Certified correlations of a spin-½ Heisenberg strip with three sites, one triangle and one square per cell

Each cell n ∈ ℤ has spins aₙ, bₙ and cₙ of length ½ (ħ = 1), and

H = Σₙ [−1.5 (aₙ·bₙ + aₙ·aₙ₊₁) + aₙ·cₙ + cₙ·aₙ₊₁ + bₙ·bₙ₊₁].

Bound the mean of O = cₙ·bₙ₊₁, averaged over n, in every ground state, and then other correlations.

Bounds, including those on probabilities, are rounded outwards (lower ones down, upper ones up). Widths and probabilities come from the printed bounds.

The spectrum of O runs from −0.75 to 0.25. A matrix-product state of bond dimension χ = 48 has energy at most U = −1.6986 per cell. A ground state of H is a trial state for H + tΣₙO, so if that operator's energy is at least L(t), then t⟨O⟩ ≥ L(t) − U.

For t = 2, that operator is the sum of the translates of

K = −1.25 a₁·b₁ − 0.25 a₂·b₂ + a₁·c₁ + c₁·a₂ − 1.5 a₁·a₂ + b₁·b₂ + 2 c₁·b₂.

The sectors of K begin at −2.388 for total spin ½, −2.3934 for 3/2 and 0.5 for 5/2. The lowest is a root of 256λ⁴ − 1440λ² + 332λ + 643. So ⟨O⟩ ≥ (−2.394 + 1.6986)/2 ≥ −0.348.

For t = −2, take

K = −1.16 a₂·b₂ − 0.34 a₃·b₃ + a₂·c₂ + 1.375 c₁·a₂ − 0.375 c₂·a₃ − 1.5 a₂·a₃ + 0.51 b₁·b₂ + 0.49 b₂·b₃ − 1.385 c₁·b₂ − 0.615 c₂·b₃.

The sectors of K begin at −2.024 for total spin ½, −2.022 for 3/2, −1.392 for 5/2 and −0.5 for 7/2. So ⟨O⟩ ≤ (−2.024 + 1.6986)/(−2) ≤ 0.163.

Averaged over translations, any state's density matrix on the consecutive sites a₁, b₁, c₁, a₂, b₂, c₂, a₃, b₃, c₃, a₄, b₄ (written a₁…b₄) has equal marginals on its first and last eight spins. Minimizing the energy over all such matrices, at round values of t picked with hindsight from the optimization below, gives:

t | L(t) | ⟨O⟩
−5 | −2.388 | ≤ 0.138
−2 | −1.894 | ≤ 0.098
−1 | −1.807 | ≤ 0.109
0.5 | −1.806 | ≥ −0.215
1 | −1.858 | ≥ −0.160
2 | −2.344 | ≥ −0.323

With t optimized for each side, and shown rounded, the interval closes as follows. Each row rests on separate certificates, which are not printed. Widths are fractions of the operator's spectral range.

best cluster tried of each length, by L(0) | L(0) | best t (lower, upper) | ⟨O⟩ | width | time
a₁…b₂ | −2.165 | 1.766, −6.1 | −0.320 to 0.195 | 52% | 0.04 s
a₁…c₂ | −2.165 | 1.766, −6.1 | −0.320 to 0.195 | 52% | 0.05 s
b₁…b₃ | −1.934 | 1.44, −3.1 | −0.282 to 0.150 | 43% | 0.08 s
b₁…c₃ | −1.835 | 1.15, −2.0 | −0.249 to 0.117 | 37% | 0.1 s
a₁…c₃ | −1.822 | 1.119, −2.0 | −0.198 to 0.110 | 31% | 0.2 s
c₁…c₄ | −1.789 | 0.96, −1.64 | −0.180 to 0.097 | 28% | 0.5 s
a₁…b₄ | −1.787 | 0.908, −1.647 | −0.157 to 0.096 | 25% | 3 s

Without any U, a₁…b₄ allows −0.75 to 0.25; with U = −1.223 (χ = 1), −0.537 to 0.226; with U = −1.471 (χ = 2), −0.364 to 0.182; with U = −1.631 (χ = 4), −0.227 to 0.130; with U = −1.679 (χ = 8), −0.178 to 0.108.

The same method bounds other means. The last two columns, from the density matrix that gives L(0) and from the trial state, are uncertified.

operator | spectral range | proved on a₁…b₄ | width | at L(0) | trial state
aₙ·bₙ | 1 | −0.020 to 0.151 | 17% | 0.070 | 0.087
aₙ·cₙ | 1 | −0.632 to −0.224 | 41% | −0.440 | −0.425
cₙ·aₙ₊₁ | 1 | −0.632 to −0.224 | 41% | −0.440 | −0.423
aₙ·aₙ₊₁ | 1 | 0.132 to 0.248 | 12% | 0.210 | 0.199
bₙ·bₙ₊₁ | 1 | −0.501 to −0.345 | 16% | −0.486 | −0.421
bₙ·cₙ | 1 | −0.157 to 0.096 | 25% | −0.018 | −0.041
bₙ·aₙ₊₁ | 1 | −0.138 to 0.061 | 20% | −0.043 | −0.020
cₙ·bₙ₊₁ | 1 | −0.157 to 0.096 | 25% | −0.018 | −0.040
cₙ·cₙ₊₁ | 1 | 0.120 to 0.25 | 13% | 0.223 | 0.210

These averages over n have consequences. The spins bₙ and bₙ₊₁ are entangled for at least some n, as −0.345 < −0.25, the limit for separable states, and form a singlet with mean probability 59.5 to 75.1%. The signs of ⟨aₙ·bₙ⟩, ⟨bₙ·cₙ⟩, ⟨bₙ·aₙ₊₁⟩ and ⟨cₙ·bₙ₊₁⟩ stay open.